Anticommutation bounds for Ising bonds with mixed axes on a fan of 3 triangles

With Pauli matrices X, Y, Z on 5 sites, H is the sum of
−XᵢXⱼ on i–j = 1–5, 2–3, 4–5
−3ZᵢZⱼ on i–j = 1–2, 3–4
−YᵢYⱼ on i–j = 2–5, 3–5
Bound its lowest eigenvalue E₀.

Bounds, including those on the stars' eigenvalues, are rounded outwards (lower ones down, upper ones up). Percentages come from the printed bounds.

The 7 terms alone give E₀ ≥ −5×1 − 2×3 = −11. If strings P anticommute in pairs, (Σ cP)² = Σ c². Split H into such groups, and add up their minima:
  −X₁X₅ − 3Z₁Z₂ − Y₂Y₅ ≥ −√11
  −X₂X₃ − 3Z₃Z₄ − Y₃Y₅ ≥ −√11
  −X₄X₅ ≥ −1
So E₀ ≥ −2×√11 − 1 ≥ −7.634.

Halving some terms between two groups does better:
  −X₁X₅ − 3Z₁Z₂ − Y₂Y₅ ≥ −√11
  −X₂X₃ − 1.5Z₃Z₄ − 0.5Y₃Y₅ ≥ −√3.5
  −X₄X₅ − 1.5Z₃Z₄ − 0.5Y₃Y₅ ≥ −√3.5
So E₀ ≥ −√11 − 2×√3.5 ≥ −7.059.

Or split H into stars, each with half of each of one site's bonds. Their lowest eigenvalues are at least −1.582 for {1,4}, −1.659 for {2,3} and −1.415 for {5}, so E₀ ≥ −7.897.

From above, take a stabilizer state with Z₁Z₂ = Z₃Z₄ = +1. The other 5 terms average 0, as each anticommutes with one of these (X₁X₅ with Z₁Z₂, X₂X₃ with Z₁Z₂, X₄X₅ with Z₃Z₄, Y₂Y₅ with Z₁Z₂, Y₃Y₅ with Z₃Z₄). So E₀ ≤ −2×3 = −6.

Diagonalization certifies −6.84503 ≤ E₀ ≤ −6.84502. Relative to that upper bound, the groups are 3.1% off, the stars 15% and the stabilizer state 12%. A moment bound minimizes ⟨H⟩ requiring only ⟨O†O⟩ ≥ 0, for O in the span of 1 and:
  the 15 single Paulis (10 moments after symmetry): no gain over −11
  the 7 terms, knowing only which anticommute (Lovász): E₀ ≥ −7.001, 2.3% off
  the terms, with their true products (10 moments): E₀ ≥ −7.001, 2.3% off
  + all strings on a site or bond (43 moments): E₀ ≥ −6.955, 1.6% off
  + products of touching terms (43 moments): E₀ ≥ −6.84503, <0.001% off
  + products of any two terms (43 moments): E₀ ≥ −6.84503, <0.001% off

Uncertified means of each type of term:
term | Lovász | last relaxation | a ground state
XX | 0.429 | 0.357 | 0.357
ZZ | 0.857 | 0.857 | 0.857
YY | 0.286 | 0.315 | 0.315